Raising a 2-RDM bound without knowing the answer: the π and unpaired electrons of triplet meta-benzyne with its C6–H10 bond stretched to 2.45 Å

Triplet meta-benzyne (C₆H₄, SMILES [c]1c[c]ccc1, with its heavy atoms numbered from the left), with its C6–H10 bond stretched from 1.08 to 2.45 Å. Bond lengths in Å: C1–C2, C2–C3, C3–C4, C1–C6 1.37; C4–C5, C5–C6 1.39. We keep 8 electrons in 8 delocalized ROHF/6-31G orbitals of the triplet, named by their main parts, and freeze the other 32. Filled in the mean field: 1 = π(C1–C2–C3) + π(C1–C6–C5) + π(C3–C4–C5), 2 = π(C1–C6–C5) − π(C3–C4–C5), 3 = π(C1–C2–C3) − π(C1–C6–C5) − π(C3–C4–C5). Half filled: 4 = sp(C1) + sp(C3), 5 = sp(C1) − sp(C3). Empty: 6 = π*(C4–C5–C6) − π*(C2–C1–C6) − π*(C2–C3–C4), 7 = π*(C2–C1–C6) − π*(C2–C3–C4), 8 = π*(C4–C5–C6) + π*(C2–C1–C6) + π*(C2–C3–C4).

H = Σ h_pq E_pq + ½ Σ (pq|rs)(E_pq E_rs − δ_qr E_ps), where E_pq = a_p†a_q + b_p†b_q, and a and b annihilate up and down electrons. Our bounds are for this finite model, defined by these rounded integrals, with h_pq = h_qp, (pq|rs) = (qp|rs) = (rs|pq) and all others zero. Repulsion integrals under 8 were replaced by their mean field. All energies are in millihartree.
h11 = −2442, h22 = −2311, h33 = −2257, h44 = −2322, h55 = −2254, h66 = −2038, h77 = −2104, h88 = −1907, h13 = −98, h16 = −49, h18 = 53, h27 = 118, h36 = 26, h38 = 46, h45 = 11, h68 = 114
(11|11) = 309, (11|22) = 304, (11|33) = 304, (11|44) = 277, (11|55) = 277, (11|66) = 312, (11|77) = 312, (11|88) = 315, (22|22) = 326, (22|33) = 276, (22|44) = 287, (22|55) = 290, (22|66) = 289, (22|77) = 332, (22|88) = 314, (33|33) = 324, (33|44) = 260, (33|55) = 257, (33|66) = 331, (33|77) = 287, (33|88) = 312, (44|44) = 395, (44|55) = 385, (44|66) = 266, (44|77) = 310, (44|88) = 298, (55|55) = 386, (55|66) = 265, (55|77) = 310, (55|88) = 297, (66|66) = 350, (66|77) = 297, (66|88) = 328, (77|77) = 351, (77|88) = 331, (88|88) = 338
(12|12) = 89, (13|13) = 89, (16|16) = 48, (17|17) = 48, (18|18) = 37, (23|23) = 23, (24|24) = 10, (25|25) = 9, (26|26) = 50, (27|27) = 82, (28|28) = 48, (36|36) = 82, (37|37) = 48, (38|38) = 46, (45|45) = 198, (47|47) = 16, (48|48) = 13, (57|57) = 12, (58|58) = 10, (67|67) = 26, (68|68) = 106, (78|78) = 111
(22|16) = 34, (22|38) = −32, (33|16) = −33, (33|38) = 31, (44|13) = 52, (44|16) = 22, (44|18) = −29, (44|27) = −66, (44|36) = −14, (44|38) = −21, (44|68) = −59, (55|13) = 46, (55|16) = 26, (55|18) = −28, (55|27) = −62, (55|36) = −12, (55|38) = −23, (55|45) = −21, (55|68) = −55, (66|13) = −8, (66|16) = −33, (66|36) = 11, (66|38) = 33, (66|68) = 10, (77|16) = 34, (77|38) = −35, (88|68) = −8
(12|26) = 65, (12|37) = −63, (12|45) = 87, (12|78) = 95, (13|27) = −63, (13|36) = −65, (13|68) = −92, (14|48) = −8, (14|57) = −8, (15|47) = −8, (16|38) = −46, (17|23) = −32, (17|28) = 47, (17|45) = −44, (17|67) = 33, (18|27) = 36, (18|36) = −35, (23|28) = −31, (23|45) = 23, (23|67) = −21, (24|47) = −12, (24|58) = −9, (25|48) = −9, (25|57) = −9, (26|37) = −45, (26|45) = 65, (26|78) = 72, (27|36) = 13, (27|68) = 70, (28|45) = −41, (28|67) = 35, (36|68) = 70, (37|45) = −65, (37|78) = −70, (45|67) = −31, (45|78) = 104, (47|58) = 12, (48|57) = 12

We want a good lower bound on the energy E of the lowest triplet, and will compare with a trial state only at the end. The variational 2-RDM (two-electron reduced density matrix) lower bound, or bootstrap, is a semidefinite program. Its unknowns are the one- and two-body moments (expectation values), and it minimizes ⟨H⟩ under conditions that the true state meets. The moments that it finds, the minimizer, need not be those of any state. They can be taken real, and averaged over spin rotations and the changes of orbitals' signs that leave H unchanged. For an open shell, averaging over rotations makes the program smaller but the bound weaker. We start with the sum rules ⟨N⟩ = 8, ⟨E_pq N⟩ = 8⟨E_pq⟩ and ⟨S²⟩ = 2, and with ⟨O†O⟩ ≥ 0 for every O that removes two electrons (the P condition), adds two (Q) or moves one (G). At each step we try further conditions, going on to larger ones, up to a limit, if none gains much. We shortlist them by their results, and from that list keep the cheapest that gains at least half as much as the best.

For orbital 1, say, α1 = a1†a1, β1 = b1†b1, α1′ = 1 − α1, n1 = E11, m1 = 2 − n1, q1 = n1 − 1, S1 is its spin, and z1 and s1 project on zero and single occupation. Numbers are computed in floating point unless they are called proved. Proved bounds are rounded outwards. Unproved energies and gains can be off by 1 in their last digit, as we round them so that they add up. Working uses the printed numbers, an expectation value given without working uses the unrounded moments, and a 0 may be a small number rounded.

Step 1. P, Q and G give −11140.800. We show a few of the moments, rounded, in units of 10⁻⁴.
moment | meaning | minimizer
m2 | holes in orbital 2 | 1373
n7 | electrons in orbital 7 | 1333
q4 | excess electrons in orbital 4 | 1199
q4q5 | excess electrons in orbital 4 times excess electrons in orbital 5 | −1992
m2n7 | holes in orbital 2 times electrons in orbital 7 | 1964
m3n6 | holes in orbital 3 times electrons in orbital 6 | 1770
S4·S5 | spin correlation of orbital 4 and orbital 5 | 1960
S3·S5 | spin correlation of orbital 3 and orbital 5 | 281
S4·S6 | spin correlation of orbital 4 and orbital 6 | 269
E62E73 | electrons from orbital 2 to orbital 6 and from orbital 3 to orbital 7 | 3666
E72² | a pair from orbital 2 to orbital 7 | −2960
E63² | a pair from orbital 3 to orbital 6 | −2955

Erdahl's T1 condition is ⟨O†O + OO†⟩ ≥ 0 for any sum O of products of three annihilators. The three-body terms cancel. T2 is like T1, but for products of a creator followed by two annihilators. The negative eigenvalues of the whole T1 matrix, over spin orbitals, add up to −11630 in those units, with most weight on products of the orbitals 167 (5%), 238 (5%), 346 (4%) and 356 (4%). Those of T2 add up to −47506, led by 3†17 (2%), 2†17 (2%), 7†38 (2%) and 7†36 (2%).

To find the numbered tests, we scan thousands of simple inequalities at the minimizer, and pick a few that it breaks, favouring short ones with a large estimated gain.

(1) The spin of orbital 5 can couple to orbital 3 only while that holds one electron, and S3·S5 is −¾ in a singlet and ¼ in a triplet. So S3·S5 ≤ ¼ s3.
⟨¼ s3 − S3·S5⟩ = ¼(516) − 281 = −152, which is impossible.

(2) While orbital 5 holds one electron, the other orbitals have spin ½ or 3/2, to make 1 in all. Then S5·S = ½(S² + S5² − (S − S5)²) is 1 or −½. So S5·S ≤ s5.
⟨S5·S⟩ = ⟨¾ s5 + S1·S5 + S2·S5 + S3·S5 + S4·S5 + S5·S6 + S5·S7 + S5·S8⟩ = ¾(8075) + 89 + 194 + 281 + 1960 + 257 + 92 + 95 ≈ 9024
⟨s5 − S5·S⟩ = 8075 − 9024 = −949, which is impossible.

T2′ extends T2 by letting each of its two squares add its own single annihilators, on any of the same orbitals, to O. Braces limit O to some orbitals. Three sets in braces give the orbitals for each of O's three factors. We can ask that a few orbitals have a positive reduced density matrix, with only the electron numbers and spins that the other orbitals can complete. Its higher moments are new unknowns, shared with any other condition on those orbitals.
A condition's cost is its number of Lagrange multipliers: one for an equation or inequality, and r(r + 1)/2 for each spin block with r rows, which makes 6304 for P, Q and G. Its least eigenvalue is that of its matrix at the current minimizer, in the moments' units, with a row for each distinct product of operators. Its gain is the rise in the bound when we add it and solve again. A density matrix has a row for each allowed state. Higher moments are chosen to make the least eigenvalue as large as possible, even where kept conditions share them.
To search for good orbitals for a type of condition, we estimate the gains of many choices, solve with up to three of the most promising, and list the best. Other candidates may just take the orbitals of a numbered test. In all we solve with 14 conditions, and list 9.
condition | cost | least eigenvalue | gain
(2) alone | 1 | – | 0.996
(1) alone | 1 | – | 0.194
(2) for every choice of orbitals | 8 | – | 2.198
density matrix of {3,5} | 15 | −76 | 0.194
density matrix of {3,5,6} | 105 | −20 | 0.416
T2′ on {2,7}†{4}{3,6} | 181 | −273 | 1.120
T1 on {1,2,7,8} | 220 | −88 | 0.843
T2 on {3,5,6} | 423 | −209 | 0.386
T2 on {1,2,7,8}†{3,6}{4,5} | 664 | −293 | 2.716
We keep (2) for every choice of orbitals, and the bound rises to −11138.602.

Step 2. From here on we mostly pick moments that have changed a lot, or that a test below depends on.
moment | meaning | last minimizer | minimizer
m1 | holes in orbital 1 | 608 | 590
s4 | orbital 4 singly occupied | 7915 | 9504
s5 | orbital 5 singly occupied | 8075 | 9617
z1 | orbital 1 empty | 223 | 247
E43E75 | electrons from orbital 3 to orbital 4 and from orbital 5 to orbital 7 | 629 | 185

The negative eigenvalues of T1 add up to −11803, led by 167 (5%), 238 (5%), 347 (4%) and 258 (3%). Those of T2 add up to −52786, led by 2†17 (2%), 3†17 (2%), 6†47 (2%) and 7†28 (2%).

(3) W = S1·S3 − 3 S1·S8 vanishes unless orbital 1 has an unpaired electron. If only orbital 3 has one too, W ≥ −¾, and if only 8 has, W ≥ −¾. If both have, W is −½ in the quartet and ½ ± ½√13 in the doublets. So, rounding down, W ≥ −(11/8) s1.
⟨(11/8) s1 + S1·S3 − 3 S1·S8⟩ = (11/8)(96) + (−69) − 3(71) = −150, which is impossible.

(4) The spin of orbital 1 can't pair fully with orbitals 2, 3, 6 and 7 at once. They have spin j ≤ 2, and its product with a spin ½ is at least −(j + 1)/2. So S1·(S2 + S3 + S6 + S7) ≥ −(3/2) s1.
⟨(3/2) s1 + S1·S2 + S1·S3 + S1·S6 + S1·S7⟩ = (3/2)(96) + (−72) + (−69) + (−66) + (−70) = −133, which is impossible.

We solve with 14 conditions, and list 9.
condition | cost | least eigenvalue | gain
(4) alone | 1 | – | 0.042
density matrix of {1,3,8} | 105 | −6.6 | 0.240
T1 on {2,3,6,7} | 220 | −130 | 0.770
(3) for every choice of orbitals | 336 | – | 0.134
T2 on {3,6,7} | 423 | −166 | 0.534
T2 on {1,2,7,8}†{3,6}{4,5} | 664 | −269 | 1.280
density matrix of {1,3,6,8} | 943 | −4.0 | 3.312
T2′ on {2,3,6,7}†{2,3}{6,7} | 956 | −218 | 1.824
T2 on {2,3,6,7,8}†{2,3}{6,7} | 1030 | −190 | 1.941
We keep the density matrix of {1,3,6,8}, and the bound rises to −11135.290.

Step 3.
moment | meaning | last minimizer | minimizer
m1m2 | holes in orbital 1 times holes in orbital 2 | 754 | 640
m1m3 | holes in orbital 1 times holes in orbital 3 | 691 | 346
m2n7 | holes in orbital 2 times electrons in orbital 7 | 1924 | 1992
n6n8 | electrons in orbital 6 times electrons in orbital 8 | 663 | 332
E31E86 | electrons from orbital 1 to orbital 3 and from orbital 6 to orbital 8 | 532 | 649

The negative eigenvalues of T1 add up to −7935, led by 347 (7%), 246 (4%), 247 (4%) and 346 (4%). Those of T2 add up to −34357, led by 6†47 (2%), 2†17 (2%), 2†34 (2%) and 7†28 (2%).

(5) X = α1′ + α2′ + β2′ − α7 − β7 takes integer values, so X(X − 1) ≥ 0.
⟨½X(X − 1)⟩ = ⟨α7 + β7 + α1′α2′ + α1′β2′ − α1′α7 − α1′β7 + α2′β2′ − α2′α7 − β2′α7 − α2′β7 − β2′β7 + α7β7⟩ = 677 + 677 + 129 + 191 − 197 − 168 + 308 − 451 − 545 − 545 − 451 + 322 = −53, which is impossible.

We solve with 20 conditions, and list 12.
condition | cost | least eigenvalue | gain
(5) alone | 1 | – | 0.077
(5) for every choice of orbitals | 168 | – | 0.093
T2 on {3,6,7} | 423 | −125 | 0.295
T1 on {2,3,4,6,7} | 875 | −209 | 1.163
density matrix of {2,3,6,7} | 943 | −3.5 | 1.619
T2 on {2,3,6,7,8}†{2,3}{6,7} | 1030 | −138 | 1.056
T2′ on {2,3,7}†{3,4}{2,3,6} | 1066 | −282 | 1.015
T2 on {2,3,7}†{4,6}{2,3,4,7} | 1266 | −283 | 1.114
density matrices of {1,2,7,8} and {2,3,6,7} | 1886 | −3.5 | 3.097
T2′ on {2,3,6,7}†{3,4,7}{4,6,7} | 2511 | −275 | 1.144
T1 on {1,2,3,6,7,8} | 2695 | −151 | 7.713
T2 on {2,3,4,6,7,8}†{2,3}{4,6,7} | 3294 | −153 | 1.354
We keep T1 on {1,2,3,6,7,8}, and the bound rises to −11127.577.

Step 4. The unit is now 10⁻³.
moment | meaning | last minimizer | minimizer
s5 | orbital 5 singly occupied | 961 | 984
q5n7 | excess electrons in orbital 5 times electrons in orbital 7 | 4 | 8
S4·S6 | spin correlation of orbital 4 and orbital 6 | 5 | −6
E72² | a pair from orbital 2 to orbital 7 | −289 | −303
E32E76 | electrons from orbital 2 to orbital 3 and from orbital 6 to orbital 7 | 55 | 72

The negative eigenvalues of T1 add up to −417, led by 347 (9%), 247 (6%), 257 (6%) and 258 (5%). Those of T2 add up to −1717, led by 2†34 (2%), 6†47 (2%), 2†17 (2%) and 2†25 (2%).

(6) An orbital that is empty or doubly occupied acts as a spin ½ (Anderson's pseudospin), which adding a pair flips. W = ¼[(n5 − 1)(n7 − 1) + (E57² + E75²)] is a product of the pseudospins of orbitals 5 and 7. It is ¼ or −¾ if neither is singly occupied, and otherwise 0. So W ≤ ¼(1 − s5).
⟨¼(1 − s5) − W⟩ = ⟨¼ + ¼ q5 − ¼ s5 − ¼ q5n7 − ½ E75²⟩ = 250 + ¼(−12) − ¼(984) − ¼(8) − ½(7) = −4.5, which is impossible.

Doublet or quartet limits O to that spin.
We solve with 15 conditions, and list 11.
condition | cost | least eigenvalue | gain
(6) alone | 1 | – | 0.039
(6) for every choice of orbitals | 56 | – | 0.039
T1 on {2,4,5,7,8} | 875 | −9.7 | 0.399
density matrix of {2,4,5,7} | 943 | −0.27 | 0.399
T2 on {2,5,6,7} | 2380 | −12 | 0.163
T1 on {1,2,4,7}{4,5,7,8}{1,2,4,5,8} | 2421 | −13 | 1.447
T1 on {1,2,4,5,6,7,8} | 6958 | −15 | 1.823
T2 on {2,4,5,7,8} | 9150 | −11 | 0.711
quartet T2 on {1,2,3,5,6,7,8} | 10878 | −4.5 | 0.570
all of T1 | 15792 | −20 | 3.331
T2 on {1,2,3,6,7,8}†{4,5,6,7}{1,2,3,4,5} | 28689 | −25 | 1.976
We keep T1 on {1,2,4,5,6,7,8}, and the bound rises to −11125.754.

Step 5. The unit is now 10⁻⁴.
moment | meaning | last minimizer | minimizer
S1·S5 | spin correlation of orbital 1 and orbital 5 | −16 | 51
S2·S4 | spin correlation of orbital 2 and orbital 4 | 12 | −83
S4·S6 | spin correlation of orbital 4 and orbital 6 | −64 | 32
E12E54 | electrons from orbital 2 to orbital 1 and from orbital 4 to orbital 5 | 35 | −2
E53E74 | electrons from orbital 3 to orbital 5 and from orbital 4 to orbital 7 | −86 | −198

The negative eigenvalues of T1 add up to −1704, led by 347 (9%), 246 (7%), 356 (6%) and 247 (6%). Those of T2 add up to −9180, led by 3†24 (3%), 2†34 (3%), 2†17 (2%) and 6†47 (2%).

We solve with 5 conditions, and list 4.
condition | cost | least eigenvalue | gain
T1 on {1,2,3,4,5,6,7} | 6958 | −133 | 0.280
T2 on {1,2,3,6,7}†{2,3,4}{4,5,6,7} | 8210 | −164 | 0.287
all of T1 | 15792 | −155 | 1.508
T2 on {1,2,3,6,7,8} | 27531 | −41 | 1.231
We keep all of T1, and the bound rises to −11124.246.

We stop here, as the conditions' gains have become small next to their total so far.

How much is still missing? The bound has risen by 16.554, while the sum of T2's negative eigenvalues, in units of 10⁻³, has gone from −4751 to −401. But that sum can't see what T2 itself misses, so a small one doesn't mean a small gap. To know, we need an upper bound.
A configuration lists the number of electrons in each orbital. The upper bound comes from a trial state, here the lowest triplet eigenvector, at −11116.463. Its main configurations, with their weights rounded down, are 22211000 87.8%, 21111110 2.8%, 22011200 2.0%, 20211020 1.9%, 11211011 1.2%, 12111101 1.2%. So the gap was 24.337 and is now 7.783, with 68% of it closed.

These five additions cost 26396. Leaving out each addition in turn would lose 0.104, 0.667, 0.000, 0.000 and 1.508. So T1 on {1,2,4,5,6,7,8}, for one, could now be dropped. For comparison, P, Q and G would leave 8.564 with all of T1 at a cost of 15792, or 1.281 with all of T2′ at a cost of 164856.

For the member of the multiplet with Sz = S, which S₊ annihilates, instead of the average over rotations, P, Q and G alone would cost 18200 and leave an energy gap of 13.971.

For the conditions that we kept, the Lagrange multipliers write H as a constant plus terms with nonnegative expectation values (a sum-of-squares certificate, too long to print). Rounding them and the trial state, checking in exact arithmetic and rounding the result outwards proves −11124.246 ≤ E ≤ −11116.463.
Evaluating the certificate in the trial state shows where the remaining gap is, rounded so as to add up: 0.347 in P, 0.049 in Q, 3.076 in G, 0.147 in (2) for every choice of orbitals, 0.402 in the density matrix of {1,3,6,8} and 3.762 in all of T1. The other conditions have under 0.001 each.